A lower bound from overlapping impurity models for an 11-site piece of the triangular lattice in the Hubbard model

The sites, with one orbital each, lie on a triangular grid:

 1   2   3       4
   5   6   7   8   9
        10  11

The 18 nearest-neighbour bonds are 1–2–3, 5–6–7–8–9, 10–11, 1–5, 2–5, 2–6, 3–6, 3–7, 4–8, 4–9, 6–10, 7–10, 7–11 and 8–11. The Hamiltonian is H = −t Σ hᵢⱼ + U Σ nᵢ↑nᵢ↓, where hᵢⱼ = Σσ (c†ᵢσ cⱼσ + h.c.) hops along a bond. Here t = −1 and U = 4, so energies are in units of |t|.

We bound E₀, the lowest energy of this finite lattice model with 10 electrons, by writing H as small impurity models plus free electrons.

Bounds are rounded outwards (lower ones down, upper ones up). Gaps and their percentages come from the printed numbers.

The one-electron levels are −2.037, −2, −1.526, −1 (twice), −0.765, −0.095, 0.584, 1.633, 2.529 and 3.677, so 10 free electrons close a shell below a gap of 0.235. The best determinant found, with Sᶻ = 1, gives −7.480 and a Lanczos vector of spin 0 over 213,444 determinants gives E₀ ≤ −8.698. The difference, 1.218, serves as the correlation energy.

Let P be the spin-summed density matrix of free electrons at a temperature τ. For τ = 2, the best of seven tried for single sites, the chemical potential is −0.51 and the occupations, each rounded from its full value, are 1.36 (×2), 1.25, 1.12 (×2), 1.06, 0.90, 0.73, 0.51, 0.36 and 0.22. In P, site i is tied to just one other orbital, its bath fᵢ ∝ Σ Pᵢⱼcⱼ over j ≠ i. Since 4n↑n↓ = 2(n − 1)² + 2(n − 1), we take from H, for each site, the two-orbital piece 2(nᵢ − 1)² − vΣσ(c†ᵢσfᵢσ + h.c.) + a(nᵢ − 1) + b(Σσ f†ᵢσfᵢσ − 1), with fᵢ normalized. What remains has no interaction, and the lowest energies of all the parts add up to a lower bound, although the fᵢ overlap. A piece's lowest energy is taken over all electron numbers. Below, fᵢ is row i of 100P, rounded and without its smallest entries, for the first of the equivalent sites; v, a and b are tuned; and the slack is the piece's mean in the symmetry-averaged trial state less its bound.

sites | fᵢ ∝ | v | a | b | energy ≥ | slack
1 | −22c₂ − 22c₅ + 2c₃ + 2c₆ | 0.63 | 1.02 | 0.39 | −0.6382 | 0.153
2 | −22c₁ − 21c₃ − 21c₅ − 20c₆ + 2c₇ + 2c₁₀ | 0.7 | 0.82 | 0.47 | −0.7300 | 0.132
3 | −21c₂ − 21c₇ − 20c₆ + 3c₅ + 2c₁ + 2c₁₀ + 2c₁₁ | 0.74 | 1.14 | 0.49 | −0.8203 | 0.099
4, 9 | −23c₉ − 22c₈ | 0.57 | 0.95 | 0.34 | −0.5439 | 0.135
5 | −22c₁ − 21c₂ − 21c₆ + 3c₃ + 2c₇ | 0.65 | 0.99 | 0.41 | −0.6656 | 0.120
6 | −21c₅ − 21c₁₀ − 20c₂ − 20c₃ − 20c₇ + 2c₁ + 2c₈ + 2c₁₁ | 0.84 | 0.93 | 0.61 | −0.9636 | 0.133
7 | −21c₃ − 21c₈ − 21c₁₁ − 20c₆ − 20c₁₀ + 2c₂ + 2c₅ | 0.7 | 0.73 | 0.48 | −0.7256 | 0.165
8 | −22c₄ − 22c₉ − 21c₇ − 21c₁₁ + 2c₆ + 2c₁₀ | 0.73 | 0.89 | 0.5 | −0.7818 | 0.152
10 | −21c₆ − 21c₁₁ − 20c₇ + 2c₂ + 2c₃ + 2c₈ | 0.6 | 1.1 | 0.36 | −0.6021 | 0.136
11 | −21c₇ − 21c₈ − 21c₁₀ + 2c₃ + 2c₆ | 0.69 | 0.98 | 0.45 | −0.7261 | 0.146

The 11 pieces add up to at least −7.7411. H's one-body matrix less theirs has eigenvalues e = −2.039, −1.912, −1.617, −1.306, −1.304 (twice), −1.302, −1.262, −1.224, −1.140 and −0.931, and the remainder is Σ e(n − 1) over those orbitals, plus (U/2)(10 − 11) = −2. With 10 electrons Σ e(n − 1) is at least −1.016, so E₀ ≥ −2 − 1.016 − 7.7411 = −10.7571. The 11 pieces' slacks add up to 1.506, which is 73% of the 2.0591 between this and the upper bound. The pieces take so much hopping that the gap at the Fermi level shrinks from 0.235 to almost nothing in the remainder.

With P unrounded, τ sets how far the baths reach. A piece can also be a bond with its baths (orthogonalized to it and each other), any one-body terms and tuned shares of U. Each bound is found and verified in about 0.2 s for sites and 1.9 s for bonds, and gaps are shares of the correlation energy.

τ | neighbours' share of Σ Pᵢⱼ², i ≠ j | E₀ ≥ from 11 sites | gap | E₀ ≥ from 18 bonds | gap
0.1 | 79% | −12.189 | 287% | −10.300 | 132%
0.2 | 81% | −11.914 | 264% | −10.273 | 129%
0.3 | 83% | −11.700 | 246% | −10.220 | 125%
0.5 | 88% | −11.239 | 209% | −10.085 | 114%
0.7 | 92% | −10.898 | 181% | −9.980 | 105%
1 | 96% | −10.752 | 169% | −9.898 | 99%
2 | 99% | −10.685 | 163% | −9.973 | 105%

Without baths, the bounds and gaps are −15.002 (518%) for sites, −13.741 (414%) for bonds and −11.532 (233%) for triples. At best, −9.898 ≤ E₀ ≤ −8.698. At other U, the best of those temperatures give:

U | best determinant | E₀ ≤ | τ | E₀ ≥ from sites | gap | τ | E₀ ≥ from bonds | gap
0.5 | −13.9225 | −13.9699 | 0.2 | −14.2243 | 537% | 0.2 | −14.0659 | 203%
1 | −12.737 | −12.925 | 1 | −13.518 | 315% | 0.1 | −13.202 | 147%
2 | −10.640 | −11.153 | 2 | −12.280 | 220% | 0.7 | −11.854 | 137%
8 | −5.090 | −6.380 | 2 | −9.261 | 223% | 2 | −8.057 | 130%